Three lower bounds compared for a well with exponential walls

(a) A particle on the line has H = −d²/dx² + V with V = (1/2)e^(−2x) − 2e^(−x) + (1/2)e^(2x) (ħ²/2m = 1). E₀ is its lowest energy. Bound E₀ by a solvable potential, by a factorization and by Temple's inequality.
(b) As in (a), with V = 4e^(−2x) − 2e^(−x) + (1/2)e^(2x).

Bounds are rounded outwards (lower ones down, upper ones up), and energy variances are rounded up. Gaps, percentages and ratios of misses come from the rounded numbers as printed.

(a) Put y = e^(−x) > 0, so that y′ = −y and V = y²/2 − 2y + 1/(2y²).

The Morse potential V₀ = 49y²/100 − 56y/25 has levels eₙ = −(11/10 − n)² for n < 11/10, and a continuum from 0. Since
  y²(V − V₀ − 3/5) = y⁴/100 + 6y³/25 − 3y²/5 + 1/2 = y(y − 3/2)²(y/100 + 27/100) + (3/16)(y − 81/50)² + 317/40000 ≥ 0
min–max gives E₀ ≥ −121/100 + 3/5 = −61/100.

For real W(x), integrating ‖ψ′ + Wψ‖² by parts gives H = A†A + U, with A = d/dx + W and U = V + W′ − W². As A†A ≥ 0, E₀ ≥ inf U, and a number lies under U if the difference can be written with no negative term. With W = ky + b + a/y, U = (1/2 − k²)y² − (2bk + k + 2)y − 2ak − b² + (a − 2ab)/y + (1/2 − a²)/y², and inf U is largest near a = 0.606, b = 0.829 and k = −0.692. For W = −11y/16 + 13/16 + 5/(8y),
  W′ = 11y/16 + 5/(8y) and W² = 121y²/256 − 143y/128 − 51/256 + 65/(64y) + 25/(64y²)
  U = 7y²/256 − 25y/128 + 51/256 − 25/(64y) + 7/(64y²)
  y²(U + 13/50) = 7y⁴/256 − 25y³/128 + 2939y²/6400 − 25y/64 + 7/64 = (7/256)(y² − 25y/7 + 2)² + 3y²/2800 ≥ 0
so E₀ ≥ −13/50 = −0.26.

Let E₁ be the next level. The Morse potential V₀ = 4y²/9 − 26y/9 has levels eₙ = −(5/3 − n)² for n < 5/3, and a continuum from 0. Since
  y²(V − V₀ − 13/9) = y⁴/18 + 8y³/9 − 13y²/9 + 1/2 = (y − 1)²(y²/18 + y + 1/2) ≥ 0
min–max gives E₁ ≥ −4/9 + 13/9 = 1. If E₁ ≥ ρ, then (H − E₀)(H − ρ) ≥ 0, so a state of mean energy η < ρ and variance σ² gives Temple's bounds η − σ²/(ρ − η) ≤ E₀ ≤ η.

For ψ = φ = y^(13/6) e^(−y), (H + 169/36)ψ = (−y²/2 + 10y/3 + 1/(2y²))φ. Averaging over the normalized φ², ⟨yⁿ⁺¹⟩/⟨yⁿ⟩ = (3n + 13)/6, so ⟨1/y⁴⟩ = 162/35, ⟨1/y²⟩ = 18/35, ⟨1/y⟩ = 3/5, ⟨y⟩ = 13/6, ⟨y²⟩ = 52/9, ⟨y³⟩ = 494/27 and ⟨y⁴⟩ = 5434/81. Then
  (ψ, (H + 169/36)ψ) = ⟨−y²/2 + 10y/3 + 1/(2y²)⟩ = −26/9 + 65/9 + 9/35 = 482/105
  ‖(H + 169/36)ψ‖² = ⟨y⁴/4 − 10y³/3 + 100y²/9 − 1/2 + 10/(3y) + 1/(4y⁴)⟩ = 2717/162 − 4940/81 + 5200/81 − 1/2 + 2 + 81/70 = 42787/1890
so η = −169/36 + 482/105 = −131/1260 and σ² = 42787/1890 − (482/105)² < 1.57. Thus E₀ ≥ −131/1260 − 1.57/(1 + 131/1260) > −1.527.

So −0.260 ≤ E₀ ≤ −0.103, a gap of 9.6% of the zero-point energy (1.64). Numerically (uncertified) E₀ ≈ −0.2449. On the same scale the lower bounds −0.610, −0.260 and −1.527 miss it by 22%, 0.92% and 78%, and the upper by 8.7%. Here the factorization comes 0.3651/0.0151 ≈ 24 times closer than the solvable potential.

(b) Put y = e^(−x) > 0, so that y′ = −y and V = 4y² − 2y + 1/(2y²).

The Morse potential V₀ = 4y² − 6y has levels eₙ = −(1 − n)² for n < 1, and a continuum from 0. Since
  y²(V − V₀ − 15/4) = 4y³ − 15y²/4 + 1/2 = (y − 5/8)²(4y + 5/4) + 3/256 ≥ 0
min–max gives E₀ ≥ −1 + 15/4 = 11/4.

With W = ky + b + a/y, U = (4 − k²)y² − (2bk + k + 2)y − 2ak − b² + (a − 2ab)/y + (1/2 − a²)/y², and inf U is largest near a = 0.707, b = 0.226 and k = −2.00. For W = −2y + 1/4 + 7/(10y),
  W′ = 2y + 7/(10y) and W² = 4y² − y − 219/80 + 7/(20y) + 49/(100y²)
  U = y + 219/80 + 7/(20y) + 1/(100y²)
  y²(U − 59/15) = y³ − 287y²/240 + 7y/20 + 1/100 = y(y − 3/5)² + (1/400)(y − 2)² + y²/600 ≥ 0
so E₀ ≥ 59/15 > 3.933.

The Morse potential V₀ = 4y² − 10y has levels eₙ = −(2 − n)² for n < 2, and a continuum from 0. Since
  y²(V − V₀ − 6) = 8y³ − 6y² + 1/2 = (y − 1/2)²(8y + 2) ≥ 0
min–max gives E₁ ≥ −1 + 6 = 5.

For ψ = φ = y³ e^(−4y), (H + 9)ψ = (−12y² + 26y + 1/(2y²))φ. Averaging over the normalized φ², ⟨yⁿ⁺¹⟩/⟨yⁿ⟩ = (n + 6)/8, so ⟨1/y⁴⟩ = 512/15, ⟨1/y²⟩ = 16/5, ⟨1/y⟩ = 8/5, ⟨y⟩ = 3/4, ⟨y²⟩ = 21/32, ⟨y³⟩ = 21/32 and ⟨y⁴⟩ = 189/256. Then
  (ψ, (H + 9)ψ) = ⟨−12y² + 26y + 1/(2y²)⟩ = −63/8 + 39/2 + 8/5 = 529/40
  ‖(H + 9)ψ‖² = ⟨144y⁴ − 624y³ + 676y² − 12 + 26/y + 1/(4y⁴)⟩ = 1701/16 − 819/2 + 3549/8 − 12 + 208/5 + 128/15 = 42857/240
so η = −9 + 529/40 = 169/40 and σ² = 42857/240 − (529/40)² < 3.68. Thus E₀ ≥ 169/40 − 3.68/(5 − 169/40) = −649/1240 > −0.524.

So 3.933 ≤ E₀ ≤ 4.225, a gap of 12% of the zero-point energy (2.51). Numerically (uncertified) E₀ ≈ 4.0773. On the same scale the lower bounds 2.750, 3.933 and −0.524 miss it by 53%, 5.7% and 183%, and the upper by 5.9%. Here the factorization comes 1.3273/0.1443 ≈ 9.2 times closer than the solvable potential.